A gap by homotopy, when a simple bound is too crude: 11 electrons in 7 orbitals of ClO at 1.36 Å

ClO, with its nuclei 1.36 Å apart along z. We keep 11 electrons in 7 localized ROHF/cc-pVTZ orbitals of the doublet, and freeze the other 14. Filled in the mean field: 1 = sp(O), 2 = σ(Cl–O), 3 = px(O), 4 = πy(Cl–O), 5 = px(Cl). Half filled: 6 = πy*(Cl–O). Empty: 7 = σ*(Cl–O).
H = Σ h_pq E_pq + ½ Σ (pq|rs) (E_pq E_rs − δ_qr E_ps), where E_pq = a†_p↑ a_q↑ + a†_p↓ a_q↓. It is defined by these rounded integrals, in millihartree, with h_pq = h_qp and (pq|rs) = (qp|rs) = (rs|pq). Any others are small, and are set to zero.
h11 = −6246, h22 = −7099, h33 = −6124, h44 = −5164, h55 = −4382, h66 = −5392, h77 = −5065, h12 = −378, h17 = 157, h27 = 709, h35 = −253, h46 = 872
(11|11) = 876, (11|22) = 566, (11|33) = 729, (11|44) = 424, (11|55) = 284, (11|66) = 595, (11|77) = 500, (22|22) = 903, (22|33) = 674, (22|44) = 553, (22|55) = 447, (22|66) = 577, (22|77) = 669, (33|33) = 778, (33|44) = 456, (33|55) = 334, (33|66) = 579, (33|77) = 550, (44|44) = 497, (44|55) = 436, (44|66) = 475, (44|77) = 490, (55|55) = 544, (55|66) = 373, (55|77) = 443, (66|66) = 562, (66|77) = 508, (77|77) = 578
(12|12) = 16, (13|13) = 115, (14|14) = 29, (15|15) = 1, (16|16) = 87, (17|17) = 36, (23|23) = 67, (24|24) = 55, (25|25) = 18, (26|26) = 33, (27|27) = 150, (34|34) = 13, (35|35) = 7, (36|36) = 26, (37|37) = 28, (45|45) = 21, (46|46) = 141, (47|47) = 30, (56|56) = 11, (57|57) = 27, (67|67) = 26
(11|12) = 4, (11|17) = 63, (11|27) = −159, (11|35) = 3, (11|46) = −202, (22|12) = 27, (22|17) = −58, (22|27) = −114, (22|35) = 34, (22|46) = −114, (33|12) = 39, (33|17) = −6, (33|27) = −166, (33|35) = 15, (33|46) = −175, (44|12) = 9, (44|17) = −35, (44|27) = −4, (44|35) = 12, (44|46) = −6, (55|12) = −6, (55|17) = −42, (55|27) = 66, (55|35) = 3, (55|46) = 71, (66|12) = 24, (66|17) = −13, (66|27) = −97, (66|35) = 6, (66|46) = −109, (77|12) = 12, (77|17) = −37, (77|27) = −63, (77|35) = 14, (77|46) = −52
(12|17) = −14, (12|27) = −27, (12|35) = 2, (12|46) = −21, (13|15) = −7, (13|23) = 51, (13|25) = 9, (13|37) = −24, (13|57) = 5, (14|16) = −49, (14|24) = 16, (14|26) = −20, (14|47) = −8, (14|67) = 11, (15|23) = −4, (15|25) = −4, (15|57) = −5, (16|24) = −34, (16|26) = 31, (16|47) = 4, (16|67) = −21, (17|27) = −10, (17|35) = −4, (17|46) = −15, (23|25) = 20, (23|37) = −31, (23|57) = 14, (24|26) = −30, (24|47) = 12, (24|67) = 29, (25|57) = 20, (26|47) = 14, (26|67) = −22, (27|46) = 106, (34|36) = −17, (34|45) = 3, (35|46) = −6, (36|45) = −3, (36|56) = −2, (37|57) = 2, (45|56) = 14, (47|67) = −1

The aim is a proved window on the lowest doublet level of one symmetry, starting from an operator below H whose levels can be written down. The exact low levels and their states were computed first, by diagonalization. No proof relies on them, but they were used to pose the problem, and help to choose the symmetry, where to start, which bounds to try or keep and when to stop. A ket such as |u2222ud⟩ is the normalized, spin-adapted configuration with those occupations n1, n2, …, where u and d are single electrons that raise and lower the running spin by ½ (Condon–Shortley phases, creators in orbital order). Numbers are shown rounded, so 0.00 need not be exactly zero, and bounds are rounded outwards. Any number whose inputs aren't all shown comes from unrounded values, and a list of the lowest or largest may stop within a tie.

Setting up
Every term of H conserves the parity of n3 + n5 and of n4 + n6. E₁ ≤ E₂ ≤ … are the levels of H on the 28 doublet configurations of 11 electrons with n3 + n5 even and n4 + n6 odd.
Measure energies from ⟨22222u0|H|22222u0⟩ = −35996. The mean field of |22222u0⟩, F_pq = h_pq + Σ_r n_r [(pq|rr) − ½(pr|rq)], has F11 = −973.5, F22 = −1311.5, F33 = −596, F44 = −642.5, F55 = −515.5, F66 = −211, F77 = 463, F12 = −317.5, F35 = −146 and F46 = 53.5, with the rest at most 4 in size.
The lowest diagonal energies:
  |22222u0⟩ at 0
  ⟨222u220|H|222u220⟩ = F66 − F44 + ½(66|66) − (44|66) + ½(46|46) = −211 + 642.5 + ½·562 − 475 + ½·141 = 308 (πy → πy*)
  ⟨u2222ud|H|u2222ud⟩ = F77 − F11 − (11|77) − ½(16|16) + 1.5(17|17) + (67|67) = 463 + 973.5 − 500 − ½·87 + 1.5·36 + 26 = 973 (sp(O) → σ*)
  ⟨22u2du2|H|22u2du2⟩ = 2F77 − F33 − F55 + (77|77) + (33|55) − 2(33|77) − 2(55|77) + (35|35) + (37|37) + (57|57) = 2·463 + 596 + 515.5 + 578 + 334 − 2·550 − 2·443 + 7 + 28 + 27 = 1025.5 (px(O) px(Cl) → σ*²)
  |22u2ud2⟩ at 1048.5, |u2222du⟩ at 1085

A trial state for E₁
Let ψ be the normalized lowest state in a trial space of selected configurations, with the mean μ (an upper bound), the residual r = (H − μ)ψ and the variance σ² = |r|². Select |22222u0⟩. Then μ = 0.0 and σ² = 48300. Adding a configuration f, with residual r and Δ = H_ff − μ, should lower μ by the second-order gain √(Δ²/4 + r²) − Δ/2 ≈ r²/Δ. Each addition cancels its share of σ², but brings new residuals.
Candidates to add:
  |22202u2⟩: r = 30, Δ = 1386, gain 0.65, share 2%
  |2u2u22d⟩ (σ πy → πy* σ*): r = 113, Δ = 1626, gain 7.8, share 26%
  |2u2d22u⟩: r = 85, Δ = 1556, gain 4.6, share 15%
  |20222u2⟩ (σ² → σ*²): r = 150, Δ = 2654, gain 8.5, share 47%
Add |2u2u22d⟩, |2u2d22u⟩ and |20222u2⟩, the best three of these for μ. Then μ = −18.9 and σ² = 8230. If the first level is E and the second is at least β > μ, then ⟨(H − E)(H − β)⟩ ≥ 0 gives Temple's bound E ≥ μ − σ²/(β − μ), whose last term is the loss.

Dropping every square
For any occupations ν, put ρ_pp = n_p − ν_p and, for p < q, ρ_pq = E_pq + E_qp. With a and b running over these pairs, H = c + Σ u_a ρ_a + W, where W = ½ Σ (a|b) ρ_a ρ_b and u_pq = h_pq + Σ_r [ν_r (pq|rr) − ½(pr|rq)]. Any part of W with a positive definite matrix is a sum of squares and can be dropped, as in Onsager's argument.
Take ν from |22222u0⟩, so that u_pq = F_pq + ½ Σ_r (ν_r − 1)(pr|rq):
  u11 = −973.5 + ½(876 + 16 + 115 + 29 + 1 − 36) = −473
  u22 = −1311.5 + ½(16 + 903 + 67 + 55 + 18 − 150) = −857
  u33 = −596 + ½(115 + 67 + 778 + 13 + 7 − 28) = −120
  u44 = −642.5 + ½(29 + 55 + 13 + 497 + 21 − 30) = −350
  u55 = −515.5 + ½(1 + 18 + 7 + 21 + 544 − 27) = −233.5
  u66 = −211 + ½(87 + 33 + 26 + 141 + 11 − 26) = −75
  u77 = 463 + ½(36 + 150 + 28 + 30 + 27 − 578) = 309.5
  u12 = −317.5 + ½(4 + 27 + 51 + 16 − 4 + 10) = −265.5
  u27 = −4 + ½(−14 − 114 − 31 + 12 + 20 + 63) = −36
  u46 = 53.5 + ½(−49 − 30 − 17 − 6 + 14 + 1) = 10
  u17 = 17.5, u35 = −130
There W has the mean ½ Σ (pq|pq)⟨ρ_pq²⟩ = ½·87 + 36 + ½·33 + 150 + ½·26 + 28 + ½·141 + 30 + ½·11 + 27 + ½·26 = 433, so c = −433. The rounded matrix (a|b) is positive definite, by an exact check, once 0.5 is added to each (pq|pq) with p < q. As ρ_pq² ≤ 4, this shows that W ≥ −½·0.5·4·21 = −21. That leaves the one-electron operator 3688 + Σ u_pq E_pq. Rotating the orbitals within each symmetry to diagonalize u turns its diagonal into −338.9, −993.1, −34.9, −350.4, −318.6, −74.6 and 311.5. The lowest fillings in this sector:
  2222210, one doublet: 3688 − 2·338.9 − 2·993.1 − 2·34.9 − 2·350.4 − 2·318.6 − 74.6 = −458.4
  2221220, one doublet: −458.4 + 350.36 − 74.64 = −182.7
  1222211, two doublets: −458.4 + 338.9 + 311.5 = 192.0
  2202212, one doublet: −458.4 + 2·34.9 + 2·311.5 = 234.4
  1221221, two doublets: −458.4 + 338.9 + 350.4 − 74.6 + 311.5 = 467.8
  2201222, one doublet: −458.4 + 2·34.9 + 350.4 − 74.6 + 2·311.5 = 510.2
So E₁ ≥ −459, E₂ ≥ −183, E₅ ≥ 234 and E₆ ≥ 467. With β = −183, which isn't above μ, there's no bound yet.

Putting the squares back gradually
Call that one-electron operator B. As V = H − B ≥ 0, every level of H(s) = B + sV rises with s. So start from a level of B that is high enough, and raise s, so that the level below rises towards it. A lower bound on that level there holds for all larger s, which leaves one level fewer to follow (Goerisch's and Plum's homotopy).
The eigenvalues θ₁ ≤ θ₂ ≤ … of H in a trial space of selected configurations (Ritz values) bound the levels from above. Their unit vectors φ_k, with the largest coefficient positive, have residuals r_k = (H − θ_k)φ_k outside that space. Lehmann's bound is Temple's for m states at once. If level m + 1 is at least β > θ_m, then levels 1 to m are at least the eigenvalues, in order, of the matrix L_kl = θ_k δ_kl − r_k·r_l/√((β − θ_k)(β − θ_l)). For every s, select the 20 configurations with at most two electrons moved from |22222u0⟩. Each bound is L's top eigenvalue. At each stage, scan all the remaining s up to 1, in steps of 0.02, and take the one with the highest bound plus 15s, which favours long steps. The rows show that s, up to two others near it and the one nearest the estimate. The homotopy was run from each of B's levels 3 to 8. The run below was picked, among those of at most four stages that raise s at least twice, for a wide gap at a low cost.
At s = 0, θ₅ = 235 belongs to 0.70|22022u2⟩ + 0.65|22u2du2⟩ + …, in which ⟨V⟩ = 732. So it should reach β = 467 near s = 232/732 = 0.32. From the scan:
  s = 0.22: θ₅ = 390.7, L55 = 390.7 − 1467/76.3 = 371.5, level 5 ≥ 371
  s = 0.26: θ₅ = 418.0, L55 = 418.0 − 1894/49.0 = 379.3, level 5 ≥ 379
  s = 0.28: θ₅ = 431.6, L55 = 431.6 − 2123/35.4 = 371.6, level 5 ≥ 371
  s = 0.32: θ₅ = 458.4, L55 = 458.44 − 2610/8.56 = 153.5, the other entries lift the top eigenvalue to 376.2, level 5 ≥ 376
Take s = 0.26, so E₅ ≥ 379.
At s = 0.26, θ₄ = 365 belongs to 0.69|u2222ud⟩ + 0.55|u2222du⟩ + …, in which ⟨V⟩ = 645. So it should reach β = 379 near s = 0.26 + 14/645 = 0.28. From the scan:
  s = 0.26: θ₄ = 364.6, L44 = 364.64 − 1269/14.36 = 276.3, the other entries lift the top eigenvalue to 324.3, level 4 ≥ 324
  s = 0.28: θ₄ = 377.5, L44 = 377.5149 − 1455/1.4851 = −602.2, the other entries lift the top eigenvalue to 323.0, level 4 ≥ 323
Take s = 0.26, so E₄ ≥ 324. There θ₃ = 341.6 leaves no room for another step, but the same matrix gives E₃ ≥ 273.
At s = 0.26, θ₂ = −60 belongs to 0.99|222u220⟩ − 0.06|2u2u22d⟩ + …, in which ⟨V⟩ = 463. So it should reach β = 273 near s = 0.26 + 333/463 = 0.98. From the scan:
  s = 0.6: θ₂ = 93.9, L22 = 93.9 − 6710/179 = 56.4, level 2 ≥ 56
  s = 0.68: θ₂ = 129.4, L22 = 129.4 − 8480/143.6 = 70.3, level 2 ≥ 70
  s = 0.72: θ₂ = 147.0, L22 = 147.0 − 9430/126 = 72.2, level 2 ≥ 72
  s = 0.98: θ₂ = 260.2, L22 = 260.2 − 16500/12.8 = −1029, the other entries lift the top eigenvalue to −33.5, level 2 ≥ −34
Take s = 0.72, so E₂ ≥ 72.

Closing the window on E₁
With β = 72, E₁ ≥ −18.9 − 8230/90.9 = −110. From here, aim for a window of at most 1 on E₁.

Improving the trial state for E₁
The largest |r| are 40 on |u22u22d⟩, 35 on |ud222u2⟩ and 35 on |02222u2⟩. Totals above each cut:
  above 30: three configurations, gain 2.4, share 49%
  above 20: eight configurations, gain 4.7, share 88%
  above 10: 11 configurations, gain 5.5, share 98%
  above 3: 14 configurations, gain 5.7, share 99.6%
This step's goal is to bring the window on E₁ below 0.92. Of the cuts on |r| that were tried (30, 20, 10 and 5), take the highest that meets the goal. Add all above 5, and then any whose new residuals are above it, which takes the trial space from four to 21 configurations. Then μ = −24.839 and σ² = 36.6. So E₁ ≥ −24.8387 − 36.63/96.84 = −25.217.

Result
So E₁ lies in [−25.217, −24.838], a window of 0.379. Diagonalization gives E₁ = −24.8545 and E₂ = 262 (computed).

A second case: 7 electrons in 5 orbitals of ClO at 1.36 Å

ClO, with its nuclei 1.36 Å apart along z. We keep 7 electrons in 5 localized ROHF/cc-pVTZ orbitals of the doublet, and freeze the other 18. Filled in the mean field: 1 = σ(Cl–O), 2 = πy(Cl–O), 3 = px(O). Half filled: 4 = πy*(Cl–O). Empty: 5 = σ*(Cl–O).
Now H has these integrals:
h11 = −5108, h22 = −3493, h33 = −4119, h44 = −3554, h55 = −3243, h15 = 519, h24 = 645
(11|11) = 903, (11|22) = 553, (11|33) = 674, (11|44) = 577, (11|55) = 669, (22|22) = 497, (22|33) = 456, (22|44) = 475, (22|55) = 490, (33|33) = 778, (33|44) = 579, (33|55) = 550, (44|44) = 562, (44|55) = 508, (55|55) = 578
(12|12) = 55, (13|13) = 67, (14|14) = 33, (15|15) = 150, (23|23) = 13, (24|24) = 141, (25|25) = 30, (34|34) = 26, (35|35) = 28, (45|45) = 26
(11|15) = −114, (11|24) = −114, (22|15) = −4, (22|24) = −6, (33|15) = −166, (33|24) = −175, (44|15) = −97, (44|24) = −109, (55|15) = −63, (55|24) = −52
(12|14) = −30, (12|25) = 12, (12|45) = 29, (13|35) = −31, (14|25) = 14, (14|45) = −22, (15|24) = 106, (23|34) = −17, (25|45) = −1

The aim is a proved window on the lowest doublet level of one symmetry, starting from an operator below H whose levels can be written down. Again the exact levels and states were used to pose the problem, and help to choose the symmetry, where to start, which bounds to try or keep and when to stop.

Setting up
Every term of H conserves the parity of n3 and of n2 + n4. E₁ ≤ E₂ ≤ … are the levels of H on the 12 doublet configurations of 7 electrons with n3 even and n2 + n4 odd.
Measure energies from ⟨222u0|H|222u0⟩ = −17292. The mean field of |222u0⟩ has F11 = −1312.5, F22 = −641.5, F33 = −595, F44 = −211, F55 = 462 and F24 = 53.5, with the rest at most 2 in size.
The lowest diagonal energies:
  |222u0⟩ at 0
  ⟨2u220|H|2u220⟩ = F44 − F22 + ½(44|44) − (22|44) + ½(24|24) = −211 + 641.5 + ½·562 − 475 + ½·141 = 307 (πy → πy*)
  |2u202⟩ at 1100
  ⟨u22du|H|u22du⟩ = F55 − F11 − (11|55) + 1.5(14|14) + ½(15|15) = 462 + 1312.5 − 669 + 1.5·33 + ½·150 = 1230 (σ → σ*)
  |220u2⟩ at 1326, |u22ud⟩ at 1340

A trial state for E₁
Select |222u0⟩. Then μ = 0.0 and σ² = 44800.
Candidates to add:
  |202u2⟩: r = 30, Δ = 1382, gain 0.65, share 2%
  |uu22d⟩ (σ πy → πy* σ*): r = 112.7, Δ = 1625, gain 7.8, share 28%
  |ud22u⟩: r = 85, Δ = 1555, gain 4.6, share 16%
  |022u2⟩ (σ² → σ*²): r = 150, Δ = 2654, gain 8.5, share 50%
Add |uu22d⟩, |ud22u⟩ and |022u2⟩, the best three of these for μ. Then μ = −18.9 and σ² = 2300.

Dropping every square
Take ν from |222u0⟩, so that u_pq = F_pq + ½ Σ_r (ν_r − 1)(pr|rq):
  u11 = −1312.5 + ½(903 + 55 + 67 − 150) = −875
  u22 = −641.5 + ½(55 + 497 + 13 − 30) = −374
  u33 = −595 + ½(67 + 13 + 778 − 28) = −180
  u44 = −211 + ½(33 + 141 + 26 − 26) = −124
  u55 = 462 + ½(150 + 30 + 28 − 578) = 277
  u15 = −2 + ½(−114 + 12 − 31 + 63) = −37
  u24 = 53.5 + ½(−30 − 6 − 17 + 1) = 27.5
There W has the mean ½ Σ (pq|pq)⟨ρ_pq²⟩ = ½·33 + 150 + ½·141 + 30 + ½·26 + 28 + ½·26 = 321, so c = −321. The matrix (a|b) is positive definite, by an exact check, so W ≥ 0. That leaves the one-electron operator 2661 + Σ u_pq E_pq. Rotating the orbitals within each symmetry to diagonalize u turns its diagonal into −876.2, −377.0, −180.0, −121.0 and 278.2. The lowest fillings in this sector:
  22210, one doublet: 2661 − 2·876.2 − 2·377.0 − 2·180.0 − 121.0 = −326.4
  21220, one doublet: −326.4 + 377.0 − 121.0 = −70.4
  22012, one doublet: −326.4 + 2·180.0 + 2·278.2 = 590.0
  21202, one doublet: −326.4 + 377.0 + 121.0 + 2·278.2 = 728.0
  12211, two doublets: −326.4 + 876.2 + 278.2 = 828.0
So E₁ ≥ −327, E₂ ≥ −71, E₃ ≥ 590 and E₄ ≥ 728. With β = −71, which isn't above μ, there's no bound yet.

Putting the squares back gradually
For every s, select the 10 configurations with at most two electrons moved from |222u0⟩. The homotopy was run from each of B's levels 3 to 8. The run below was picked, among those of at most four stages that raise s at least twice, for a wide gap at a low cost.
At s = 0, θ₃ = 593 belongs to 1.00|220u2⟩, in which ⟨V⟩ = 733. So it should reach β = 728 near s = 135/733 = 0.18. From the scan:
  s = 0: θ₃ = 593.0, L33 = 593.0 − 756/135 = 587.4, level 3 ≥ 587
  s = 0.08: θ₃ = 651.6, L33 = 651.55 − 1905/76.45 = 626.6, level 3 ≥ 626
  s = 0.1: θ₃ = 666.2, L33 = 666.2 − 2274/61.8 = 629.4, level 3 ≥ 629
  s = 0.18: θ₃ = 724.4, L33 = 724.443 − 4081/3.557 = −422.9, the other entries lift the top eigenvalue to −5.4, level 3 ≥ −6
Take s = 0.1, so E₃ ≥ 629.
At s = 0.1, θ₂ = −34 belongs to 0.99|2u220⟩ − 0.10|222u0⟩ + …, in which ⟨V⟩ = 365. So it should reach β = 629 near s = 0.1 + 663/365 = 1.92. From the scan:
  s = 0.88: θ₂ = 239.6, L22 = 239.55 − 13700/389 = 204.3, level 2 ≥ 204
  s = 0.94: θ₂ = 259.8, L22 = 259.8 − 15480/369 = 217.85, level 2 ≥ 217
  s = 1: θ₂ = 279.9, L22 = 279.9 − 17300/349 = 230.3, level 2 ≥ 230
Take s = 1, so E₂ ≥ 230.

Closing the window on E₁
With β = 230, E₁ ≥ −18.9 − 2300/249 = −28.2. From here, aim for a window of at most 2 on E₁.

Improving the trial state for E₁
The largest |r| are 30 on |202u2⟩, 24 on |220u2⟩ and 22 on |u22ud⟩. This step's goal is to bring the window on E₁ below 1.8. Of the cuts on |r| that were tried (20 and 10), take the highest that meets the goal. Add all above 10, which takes the trial space from four to eight configurations. Then μ = −20.60 and σ² = 118. So E₁ ≥ −20.60 − 118/251 = −21.08.

Result
So E₁ lies in [−21.08, −20.6], a window of 0.48. Diagonalization gives E₁ = −20.864 and E₂ = 273 (computed).